Squares of differential operators for a position-dependent mass

(a) On the line, with p = −i d/dx, let H = px²p + p² + 4x⁴ + 2x². Enclose E₀, the infimum of ⟨H⟩.
(b) As in (a), with H = 2px²p + p² + 4x⁴ + 2x².
(c) As in (a), with H = 3px²p + p² + 4x⁴ + 2x².

Bounds are rounded outwards (lower ones down, upper ones up). Gaps and percentages come from the rounded numbers as printed.

(a) H is real, so take ψ real. Products are reduced by parts: ∫fψψ′ = −½∫f′ψ².

The squares
  4‖x²ψ − (1/4)ψ‖² = ⟨4x⁴ − 2x² + 1/4⟩
  ‖xψ′‖² = ⟨px²p⟩
  ‖ψ′ + 2xψ‖² = ⟨p² + 4x² − 2⟩
add up to ⟨H − 7/4⟩, so E₀ ≥ 7/4 = 1.75.

Mixing xψ′ into the squares does better:
  4‖x²ψ + (1/2)xψ′ + (1/12)ψ‖² = ⟨px²p + 4x⁴ − (16/3)x² − 5/36⟩
  ‖ψ′ + (8/3)xψ‖² = ⟨p² + (64/9)x² − 8/3⟩
  (2/9)‖xψ‖² = ⟨(2/9)x²⟩
These add up to ⟨H − 101/36⟩, so E₀ ≥ 101/36 > 2.805.

The state e^(−5x²/4) has ⟨px²p⟩ = 3/4, ⟨p²⟩ = 5/4, ⟨x⁴⟩ = 3/25 and ⟨x²⟩ = 1/5, so E₀ ≤ 3/4 + 5/4 + 12/25 + 2/5 = 72/25 = 2.88.

So 2.805 ≤ E₀ ≤ 2.880, a gap of 3.2% of the height above the least value of H's Weyl symbol (2.37). Numerically (uncertified) E₀ ≈ 2.8719. On the same scale the lower bounds 1.750 and 2.805 miss it by 47% and 2.8%, and the upper by 0.34%.

(b) The squares
  4‖x²ψ − (1/4)ψ‖² = ⟨4x⁴ − 2x² + 1/4⟩
  2‖xψ′‖² = ⟨2px²p⟩
  ‖ψ′ + 2xψ‖² = ⟨p² + 4x² − 2⟩
add up to ⟨H − 7/4⟩, so E₀ ≥ 7/4 = 1.75.

Mixing xψ′ into the squares does better:
  4‖x²ψ + (11/16)xψ′ + (5/32)ψ‖² = ⟨(121/64)px²p + 4x⁴ − 7x² − 85/256⟩
  (7/64)‖xψ′ + (9/14)ψ‖² = ⟨(7/64)px²p − 45/1792⟩
  ‖ψ′ + 3xψ‖² = ⟨p² + 9x² − 3⟩
These add up to ⟨H − 47/14⟩, so E₀ ≥ 47/14 > 3.35.

The state e^(−3x²/2) has ⟨px²p⟩ = 3/4, ⟨p²⟩ = 3/2, ⟨x⁴⟩ = 1/12 and ⟨x²⟩ = 1/6, so E₀ ≤ 3/2 + 3/2 + 1/3 + 1/3 = 11/3 < 3.67.

So 3.35 ≤ E₀ ≤ 3.67, a gap of 13% of the height above the least value of H's Weyl symbol (2.56). Numerically (uncertified) E₀ ≈ 3.564. On the same scale the lower bounds 1.75 and 3.35 miss it by 71% and 8.4%, and the upper by 4.1%.

(c) The squares
  4‖x²ψ − (1/4)ψ‖² = ⟨4x⁴ − 2x² + 1/4⟩
  3‖xψ′‖² = ⟨3px²p⟩
  ‖ψ′ + 2xψ‖² = ⟨p² + 4x² − 2⟩
add up to ⟨H − 7/4⟩, so E₀ ≥ 7/4 = 1.75.

Mixing xψ′ into the squares does better:
  4‖x²ψ + (27/32)xψ′ + (9/32)ψ‖² = ⟨(729/256)px²p + 4x⁴ − (63/8)x² − 81/128⟩
  (39/256)‖xψ′ + (1/3)ψ‖² = ⟨(39/256)px²p − 13/384⟩
  ‖ψ′ + (25/8)xψ‖² = ⟨p² + (625/64)x² − 25/8⟩
  (7/64)‖xψ‖² = ⟨(7/64)x²⟩
These add up to ⟨H − 91/24⟩, so E₀ ≥ 91/24 > 3.79.

The state e^(−3x²/2) has ⟨px²p⟩ = 3/4, ⟨p²⟩ = 3/2, ⟨x⁴⟩ = 1/12 and ⟨x²⟩ = 1/6, so E₀ ≤ 9/4 + 3/2 + 1/3 + 1/3 = 53/12 < 4.42.

So 3.79 ≤ E₀ ≤ 4.42, a gap of 23% of the height above the least value of H's Weyl symbol (2.72). Numerically (uncertified) E₀ ≈ 4.215. On the same scale the lower bounds 1.75 and 3.79 miss it by 91% and 16%, and the upper by 7.5%.